A correlation in the Ising model with couplings of both signs on the square-centred square–octagon lattice with two types of bond

The infinite square-centred square–octagon lattice has sites A to E in each cell (x,y). With a bare letter meaning cell 0, the bonds of type 1 are the translates of A–B, A–C, A–D, B–C, B–E, C–D, C–E and D–E; those of type 2 are the translates of A–E(0,−1) and B–D(−1,0). Each site has a spin + or −, and δᵢⱼ is 1 for equal spins and 0 otherwise. The Boltzmann weight has a factor (1/2)^δᵢⱼ for each bond of type 1 and (3/2)^δᵢⱼ for each bond of type 2. Up to a shift of the energy's zero, that is H = −ΣJσᵢσⱼ with βJ₁ = −0.347 and βJ₂ = 0.203. Bound ⟨δᵢⱼ⟩ on sites A and B, averaged over the lattice's symmetries, in any periodic Gibbs state.

Bounds are rounded outwards (lower ones down, upper ones up), and the gaps between them come from the printed numbers.

Averaging over lattice symmetries and reversing all spins keeps a state Gibbs. In a Gibbs state any finite set of free sites has Boltzmann probabilities given its boundary (the Dobrushin–Lanford–Ruelle equations), but the boundary's distribution is unknown. So any quantity's average lies between its least and greatest conditional mean, and terms that average to zero by symmetry may be added to it first. The tables give these conditional means, with one boundary state for each distinct row of means, and in each ⟨X⟩ is the wanted average.

Let site 0 = A be free, with the boundary 1 = B, 2 = C, 3 = D, 4 = E(0,−1). Take X = (δ₀₁ + δ₀₃)/2, Y = δ₀₂ and V = (δ₁₂ + δ₂₃)/2. By symmetry ⟨Y⟩ = ⟨V⟩.
boundary | odds +:− | X | Y | V | X − (1/10)(Y − V) | X + (1/9)(Y − V)
++++ | 3:16 | 3/19 | 3/19 | 1 | 0.242 | 0.064
+++− | 1:12 | 1/13 | 1/13 | 1 | 11/65 | −0.026
++−+ | 3:4 | 1/2 | 3/7 | 1/2 | 0.507 | 31/63
++−− | 1:3 | 1/2 | 1/4 | 1/2 | 0.525 | 0.472
+−++ | 3:4 | 3/7 | 4/7 | 0 | 0.371 | 31/63
+−+− | 1:3 | 1/4 | 3/4 | 0 | 0.175 | 0.333
X − (1/10)(Y − V) is least at +++−, so ⟨X⟩ ≥ 11/65. X + (1/9)(Y − V) is greatest at ++−+ and +−++, so ⟨X⟩ ≤ 31/63.

Let sites 0 = A and 1 = B be free, with the boundary 2 = C, 3 = D, 4 = E(0,−1), 5 = E, 6 = D(−1,0). Take X = δ₀₁, Y = (δ₀₃ + δ₁₅)/2 and V = δ₃₅. By symmetry ⟨X⟩ = ⟨Y⟩ and ⟨X⟩ = ⟨V⟩.
boundary | odds ++:+−:−+:−− | X | Y | V | X − (11/28)(X − Y) + (4/27)(X − V) | X − (4/9)(X − Y) + (1/18)(X − V)
+++++ | 9:48:48:64 | 73/169 | 57/169 | 1 | 0.311 | 0.358
++++− | 3:36:16:48 | 51/103 | 29/103 | 1 | 0.336 | 0.372
+++−+ | 9:12:48:16 | 5/17 | 49/170 | 0 | 0.335 | 0.308
+++−− | 3:9:16:12 | 3/8 | 33/80 | 0 | 0.445 | 33/80
++−+− | 1:12:12:36 | 37/61 | 13/61 | 1 | 0.394 | 0.410
++−−+ | 3:4:36:12 | 3/11 | 23/110 | 0 | 0.288 | 0.260
++−−− | 1:3:12:9 | 2/5 | 8/25 | 0 | 0.428 | 0.387
+−+−+ | 9:12:12:4 | 13/37 | 16/37 | 1 | 0.287 | 0.351
+−+−− | 3:9:4:3 | 6/19 | 1/2 | 1 | 1177/4104 | 0.360
+−−−− | 4:12:12:9 | 13/37 | 21/37 | 1 | 0.340 | 0.411
X − (11/28)(X − Y) + (4/27)(X − V) is least at +−+−−, so ⟨X⟩ ≥ 1177/4104. X − (4/9)(X − Y) + (1/18)(X − V) is greatest at +++−−, so ⟨X⟩ ≤ 33/80.

Let sites 0 = A, 1 = B and 2 = C be free, with the boundary 3 = D, 4 = E(0,−1), 5 = E, 6 = D(−1,0). Take X = δ₀₁ and Y = (δ₀₃ + δ₁₅ + δ₃₅)/3. By symmetry ⟨X⟩ = ⟨Y⟩.
boundary | odds +++:++−:+−+:+−−:−++:−+−:−−+:−−− | X | Y | X + (5/23)(X − Y) | X + (1/5)(X − Y)
++++ | 9:144:48:192:48:192:64:64 | 281/761 | 0.678 | 0.302 | 0.308
+++− | 3:48:36:144:16:64:48:48 | 147/407 | 0.630 | 0.303 | 0.307
++−+ | 9:36:12:12:48:48:16:4 | 13/37 | 113/555 | 0.383 | 0.381
++−− | 3:12:9:9:16:16:12:3 | 3/8 | 11/40 | 0.397 | 0.395
+−+− | 1:16:12:48:12:48:36:36 | 89/209 | 11/19 | 0.393 | 413/1045
+−−+ | 3:12:4:4:36:36:12:3 | 3/11 | 23/165 | 229/759 | 0.299
X + (5/23)(X − Y) is least at +−−+, so ⟨X⟩ ≥ 229/759. X + (1/5)(X − Y) is greatest at +−+−, so ⟨X⟩ ≤ 413/1045.

Using every such identity gives a linear program for the boundary states' probabilities. Each row below adds one set of free sites, which replaces any that it contains. Gaps are relative to |⟨δᵢⱼ⟩ − 1/2|, the distance from random states, which is 0.153 at the last row's midpoint.
region added | unknowns | ⟨δᵢⱼ⟩ ≥ | ⟨δᵢⱼ⟩ ≤ | gap | time
each single site | 10 | 0.261 | 0.444 | 120% | 0.01 s
A, C | 6 | 0.277 | 0.419 | 93% | <0.01 s
A, B | 16 | 0.301 | 0.396 | 62% | 0.01 s
E(0,−1), A | 30 | 0.301 | 0.396 | 62% | 0.03 s
A, B, C | 20 | 0.301 | 0.396 | 62% | 0.01 s
A, C, E | 25 | 0.317 | 0.374 | 37% | 0.02 s
A, B, C, D | 20 | 0.317 | 0.365 | 31% | 0.02 s
A, B, C, D, E | 18 | 0.317 | 0.365 | 31% | 0.01 s
A, B, C, D, E, A(0,1) | 20 | 0.340 | 0.356 | 10% | 0.02 s
A, B, C, D, E, A(0,1), C(0,1) | 20 | 0.340 | 0.355 | 9.8% | 0.03 s

In row 10, the range is [0.329, 0.357] from one region and its own symmetries alone, the same with identities between single sites and [0.340, 0.355] with those between pairs. With the weight (1/2)^(δᵢⱼ) changed to w^(δᵢⱼ), row 10 gives [0.159, 0.185] at w = 1/5, [0.251, 0.274] at w = 1/3, [0.405, 0.414] at w = 2/3 and [0.446, 0.451] at w = 4/5.